Handy–Bessis bounds for a planar rotor in the potential −3 cos 3φ + 20 cos 4φ

A planar rotor has H = n² + V in units of its rotational constant, with V = −3 cos 3φ + 20 cos 4φ and n = −i d/dφ on functions of period 2π. Bound the lowest level, E₀.

Bounds, including derived ones, are rounded outwards (lower ones down, upper ones up). Widths come from the printed numbers, and keep two significant digits.

The lowest state has no node, so cₜ = ∫ψ cos tφ dφ are the moments of a positive measure. For a test function h, (H − E)h = R with
  R = −h″ + (−3 cos 3φ + 20 cos 4φ − E)h.
At E = E₀, ∫Rψ dφ = 0. Taking h = cos tφ gives
  10cₜ₊₄ − 1.5cₜ₊₃ + [t² − E]cₜ − 1.5cₜ₋₃ + 10cₜ₋₄ = 0
With c₀ = 1, in terms of E, c₁, c₂ and c₃,
  c₄ = 0.05E + 0.15c₃
  c₅ = (3E − 40c₁ + 40Ec₁ + 60c₂ − 391c₃)/400
  c₆ = (9E + 1080c₁ + 120Ec₁ − 11020c₂ + 800Ec₂ − 1173c₃)/8000
  c₇ = (24000 + 27E − 156760c₁ + 360Ec₁ − 33060c₂ + 2400Ec₂ − 147519c₃ + 16000Ec₃)/160000
  c₈ = (−3128000 − 255919E + 16000E² + 9720c₁ + 1080Ec₁ − 99180c₂ + 7200Ec₂ − 1210557c₃ + 96000Ec₃)/3200000

Their Toeplitz matrix must be positive. Where that fails, some h has R > 0, which the integral above forbids at E₀. At E = −11.5,
  h = 11.8 + 7 cos φ + 3 cos 2φ − 7 cos 4φ − cos 5φ + cos 8φ
  h″ = −7 cos φ − 12 cos 2φ + 112 cos 4φ + 25 cos 5φ − 64 cos 8φ
  R = 65.7 + 83.5 cos φ + 67.5 cos 2φ + 34.6 cos 3φ + 43 cos 4φ + 27.5 cos 5φ + 30 cos 6φ + 10.5 cos 7φ + 7 cos 8φ − 10 cos 9φ − 1.5 cos 11φ + 10 cos 12φ
R is positive, with minimum 2.0 at φ ≈ ±2.31. As h > 0 too, the local energy E + R/h exceeds E, and E₀ > −11.5 (Barta).
The table has the best bounds found as more moments are used, each with an exactly checked h. Diagonalization guides the search for E. The interval's width is relative to the first excitation energy, E₁ − E₀ ≈ 0.0948.

moments up to | largest parity block | E₀ | width | seconds
harmonic 4 | 3 | [−22.240, 23.180] | 480 | 0.04
harmonic 6 | 4 | [−21.830, 18.210] | 420 | 0.03
harmonic 8 | 5 | [−15.197, 0.050] | 160 | 0.03
harmonic 10 | 6 | [−14.210, 0.050] | 150 | 0.03
harmonic 12 | 7 | [−11.128, −6.664] | 47 | 0.04
harmonic 14 | 8 | [−10.944, −9.595] | 14 | 0.04
harmonic 16 | 9 | [−10.356, −10.198] | 1.7 | 0.06
harmonic 20 | 11 | [−10.2821, −10.2752] | 0.073 | 0.09
harmonic 24 | 13 | [−10.27876, −10.27856] | 0.0021 | 0.1
harmonic 28 | 15 | [−10.2786608, −10.2786569] | 4.1×10⁻⁵ | 0.2
harmonic 32 | 17 | [−10.278658871, −10.278658816] | 5.8×10⁻⁷ | 0.2

Let E* be the lowest level for V = −3 cos 3φ + 10 cos 4φ. With test functions h,
  R = −h″ + (−3 cos 3φ + 10 cos 4φ − E)h
  5cₜ₊₄ − 1.5cₜ₊₃ + [t² − E]cₜ − 1.5cₜ₋₃ + 5cₜ₋₄ = 0
  c₄ = 0.1E + 0.3c₃
  c₅ = 0.03E − 0.2c₁ + 0.2Ec₁ + 0.3c₂ − 0.91c₃
  c₆ = 0.009E + 0.24c₁ + 0.06Ec₁ − 1.71c₂ + 0.2Ec₂ − 0.273c₃
Moments up to harmonic 32 put E* in [−4.0123396500, −4.0123396487], and E* − E₀ in [6.2663191660, 6.2663192223].